A moment hierarchy for Ni₅Mn₄ as a 3×3 grid

Sites 1, 3, 5, 7, 9 are Ni²⁺ (s = 1); sites 2, 4, 6, 8 are Mn²⁺ (s = 5/2). H = Σ J Sᵢ·Sⱼ over 12 bonds (model values, cm⁻¹):
J = 8 on 1–2, 1–4, 2–3, 2–5, 3–6, 4–5, 4–7, 5–6, 5–8, 6–9, 7–8, 8–9
It has 314,928 states and 8 site symmetries. Enclose its ground-state energy E₀.

Bounds are rounded outwards (lower ones down, upper ones up). Gaps and percentages come from the printed bounds.

Luttinger–Tisza. As a matrix, J + diag(μ) ⪰ 0 for μ = 33.47 on {1,3,7,9}, 11.48 on {2,4,6,8} and 66.94 on {5}. Then H + ½Σ μSᵢ² is a sum of squares, and E₀ ≥ −½Σ μ s(s+1) = −½(4×33.47×2 + 4×11.48×8.75 + 66.94×2) ≥ −401.72. With s² instead, unentangled states have ⟨H⟩ ≥ −243.91.

Or split H into solvable pieces and their symmetry images, and add up the minima. S(A) sums the spins on the sites A:
  8 S₅·S(2,4,6,8) ≥ −8×1×(10 + 1) = −88
  8 S₁·S(2,4) ≥ −8×1×(5 + 1) = −48; likewise S₃·S(2,6), S₇·S(4,8) and S₉·S(6,8)
So E₀ ≥ −88 − 4×48 = −280. Luttinger–Tisza's optimum would make 8 S₅·S(2,4,6,8) ≈ −134, below its minimum.

From above, couple spins of sizes a and b to c (a ⊗ b → c), step by step. In a coupled state Sᵢ acts as gᵢS(A) (projection theorem), with g = 1 at first. Joining A to B adds the energy K times the product S(A)·S(B), where K = Σ J gᵢgⱼ over the bonds between them:
  Align S(1,5,9) to 3: g = 1/3.
  Align S(2,6) to 5: g = 1/2.
  Align S(4,8) to 5: g = 1/2.
  S(4,8) with S₇, 5 ⊗ 1 → 4: product (20 − 30 − 2)/2 = −6, K = 2×8×(1/2) = 8, energy −48; g scales by (30 − 6)/20 = 6/5 and −1/5.
  S(2,6) with S₃, 5 ⊗ 1 → 4: product (20 − 30 − 2)/2 = −6, K = 2×8×(1/2) = 8, energy −48; g scales by (30 − 6)/20 = 6/5 and −1/5.
  S(2,3,6) with S(4,7,8), 4 ⊗ 4 → 8: product (72 − 20 − 20)/2 = 16, K = 0, energy 0; g scales by 1/2 and 1/2.
  S(1,5,9) with S(2,3,4,6,7,8), 3 ⊗ 8 → 5: product (30 − 12 − 72)/2 = −27, K = 8×8×(3/10)×(1/3) = 6.4, energy −172.8.
So E₀ ≤ −2×48 − 172.8 = −268.8, with S = 5.

Matrix-product states of spin 5 keeping 10, 30 and 100 multiplets (0.7 s) certify E₀ ≤ −275.35, −275.483 and −275.484. From below, minimize ⟨H⟩ over moments that obey ⟨O†O⟩ ≥ 0 for O in a growing span of operators, and two commutator conditions that any ground state meets. Quadratics are Sᵢ·Sⱼ, Sᵢ×Sⱼ and the symmetric traceless tensors SᵢᵃSⱼᵇ (also with i = j). Gaps are relative to the best trial energy, −275.484:
  the identity and the 9 spins, which is Luttinger–Tisza with the best μ (8 moments, <0.1 s): E₀ ≥ −401.60, gap 46%
  + quadratics on the 12 bonds (52 moments, <0.1 s): E₀ ≥ −282.25, gap 2.5%
  + quadratics on 26 pairs within distance 2 (107 moments, <0.1 s): E₀ ≥ −276.24, gap 0.27%
  + quadratics on all 36 pairs (113 moments, <0.1 s): E₀ ≥ −275.85, gap 0.13%
  + ⟨[H, Sᵢ·Sⱼ×Sₖ]⟩ = 0 (113 moments, <0.1 s): E₀ ≥ −275.81, gap 0.12%
  + ⟨[O†, [H, O]]⟩ ≥ 0 (113 moments, 0.3 s): E₀ ≥ −275.74, gap 0.093%
  + Sᵢ(Sⱼ·Sₖ) and Sᵢ·Sⱼ×Sₖ on connected sites (433 moments, 0.4 s): E₀ ≥ −275.498, gap 0.0051%
So −30.6109 ≤ E₀/9 ≤ −30.6093. Entanglement gains at least −243.91 + 275.484 = 31.574 cm⁻¹, and the enclosure's width, 0.014, is 0.044% of that.

The quadratics gain 125.75 in reaching −275.85. That bound falls to −285.97 (8% of the gain lost) without Sᵢ·Sⱼ, falls to −337.96 (49% of the gain lost) without Sᵢ×Sⱼ and barely changes without the tensors.

Uncertified mean ⟨Sᵢ·Sⱼ⟩ in the last relaxation (trial state in brackets):
  distance 1: −2.95 (−2.95) on 8 pairs like 1–2, −2.70 (−2.70) on 4 pairs like 2–5
  distance 2: 0.90 (0.90) on 4 pairs like 1–3, 0.95 (0.95) on 4 pairs like 1–5, 6.01 (6.01) on 4 pairs like 2–4, 5.77 (5.77) on 2 pairs like 2–8
  distance 3: −2.21 (−2.21) on 8 pairs like 1–6
  distance 4: 0.81 (0.81) on 2 pairs like 1–9
The pieces' gap of 1.6% arises as the trial state's unrounded correlations give 8 S₅·S(2,4,6,8) ≈ −86.4 against −88 and 8 S₁·S(2,4) ≈ −47.26 against −48.

With ⟨H⟩ at most the trial energy, quadratics and commutators certify that in any ground state ⟨Sᵢ·Sⱼ⟩, averaged over the 4 pairs like 2–5, is in [−2.71, −2.69], below the unentangled limit −2.5. Likewise 29.8 ≤ S(S+1) ≤ 30.3, so the total spin is 5. As no loop is frustrated, Lieb–Mattis agrees.